Band bottom of a rhombohedral array of quantum dots with space group R3c

A particle in the infinite continuum has H = −∇²/(4π²) + V. The cell is spanned by two unit vectors 120° apart and a perpendicular one of length 3, with extra translations (2/3, 1/3, 1/3) and (1/3, 2/3, 2/3). With centres in fractional coordinates, V = −1.5 in balls of radius 0.19 centred at (1/60, 13/30, 1/3), (1/60, 7/12, 5/6), (1/12, 19/60, 2/3), (1/12, 23/30, 1/6), (7/30, 19/60, 1/6) and (7/30, 11/12, 2/3); and V = 0 elsewhere. Bound its least energy E₀.

Bounds are rounded outwards (lower ones down, upper ones up), and each term in a sum's upper bound is rounded up. Percentage widths come from the printed numbers.

The balls fill f = 18×(4π/3)×0.19³/(3×√3/2) ≈ 0.1990536 of the cell. So ⟨V⟩ ≈ −0.2985804, its variance is σ² ≈ 0.35872, and −1.5 ≤ E₀ ≤ −0.2985. Wave vectors are listed in the reciprocal basis, so exp(2πi G·r) is periodic for integers G = (h, j, l) with j + l − h divisible by 3, and |G|² = (4/3)[h² + hj + j² + (1/12)l²]. The ground state is periodic, and every wave but the constant has kinetic energy t = |G|² ≥ 1. Temple's bound fails, since 1 − 1.5 doesn't exceed ⟨V⟩. Capping all those t at 1 lowers H to 1 + V minus the projector on the constant. So E is a lower bound if 1 + V − E is positive, with harmonic mean at least 1. At E = −0.8509 that mean is 1/(0.1990536/0.3509 + 0.8009464/1.8509) ≈ 1.000001.

The Fourier coefficients are V(G) = V f F S, where F = 3(sin x − x cos x)/x³ at x = 2π|G| × radius, and S is the mean of exp(−2πi G·r) over the centres. Let w sum |V(G)|² over a set of equivalent G, so that by Parseval the w total σ². Among the first shells, it vanishes for (0, 0, 3), (1, 0, 1) and (0, 1, 5). Off the constant, H ≥ t − 1.5, so by the Schur complement any E below −0.5 with Σ w/(t − 1.5 − E) ≤ ⟨V⟩ − E is a lower bound. Try E = −0.5001, with F and w calculated from unrounded values:

G | count | t | x | F | S | w | w/(t − 0.9999) ≤
(0, 1, 2) | 6 | 16/9 | 1.59 | 0.769 | 0.074 − 0.260i | 0.023007 | 0.02958
(1, 0, 4) | 6 | 28/9 | 2.11 | 0.621 | 0.074 + 0.260i | 0.01504 | 0.00713
(1, 1, 0) | 6 | 4 | 2.39 | 0.535 | −0.391 | 0.02333 | 0.00778
(0, 0, 6) | 2 | 4 | 2.39 | 0.535 | 1 | 0.05094 | 0.01698
(1, 1, 3) | 12 | 5 | 2.67 | 0.447 | −0.569i | 0.06901 | 0.01726

The remaining 0.1774, or 49% of σ², has t ≥ 49/9 and adds at most 0.03992. The total, 0.11865, is under ⟨V⟩ − E ≥ 0.20151, so E₀ ≥ −0.5001, which beats −0.8509.

In real space, cut out a ball of radius 0.246 around each dot, with a free (Neumann) wall, which can only lower the energy. These don't overlap, and H ≥ 0 between them. At E = −0.7348 the radial solution sin(qr)/r has q ≈ 5.49626, no node, and u′/u ≈ −2.0685 at r = 0.19. The outer solution, with decay rate 5.386 and no slope at the wall, has the lower value −2.0693 there. Joined, they make a positive u with Hu ≥ Eu, so E₀ ≥ −0.7348, which is no better than −0.5001.

Now keep all waves below t = Λ, and write [g] for a function's matrix in them. Schur's bound subtracts ([V²] − [V]²)/(Λ − 1.5 − E) from [V]. Capping the kinetic energy at Λ replaces [V] by [1/(Λ + V − E)]⁻¹ − Λ + E, since a positive g is at least [1/g]⁻¹. Either way, E is a lower bound if t plus that matrix has no eigenvalue below E.

waves | Λ | Ritz (upper) | Schur | capped | width/(⟨V⟩ − E₀) | time
1 | 1 | −0.29 | −1.01 | −0.86 | 760% | 3 ms
15 | 28/9 | −0.31 | −0.49 | −0.46 | 200% | 3 ms
53 | 52/9 | −0.353 | −0.404 | −0.397 | 59% | 9 ms
139 | 12 | −0.371 | −0.383 | −0.382 | 15% | 41 ms
405 | 208/9 | −0.3727 | −0.3771 | −0.3769 | 5.6% | 0.6 s
1009 | 385/9 | −0.3736 | −0.3753 | −0.3753 | 2.3% | 9.0 s

So −0.3753 ≤ E₀ ≤ −0.3736. The table's percentages take ⟨V⟩ − E₀ as 0.0750196. From 139 waves on, the width falls about as Λ^−1.5. The Ritz state has kinetic energy 0.086, and 31% of its weight in the balls, which fill 20%.

Second-order perturbation theory has Σw/t ≈ 0.01294 + 0.00483 + 0.00583 + 0.01274 + 0.01380, plus at most 0.03259. Its energy, in [−0.3814, −0.3487], isn't placed on either side of E₀ by these bounds.

At other strengths:

V scaled by | ⟨V⟩ | capped, one wave | E₀ from 405 waves
−1 | 0.2986 | 0.1257 | [0.2416, 0.2443]
0.25 | −0.0746 | −0.1026 | [−0.07900, −0.07877]
1 | −0.2986 | −0.8509 | [−0.3769, −0.3727]
4 | −1.1943 | −5.2285 | [−2.772, −2.693]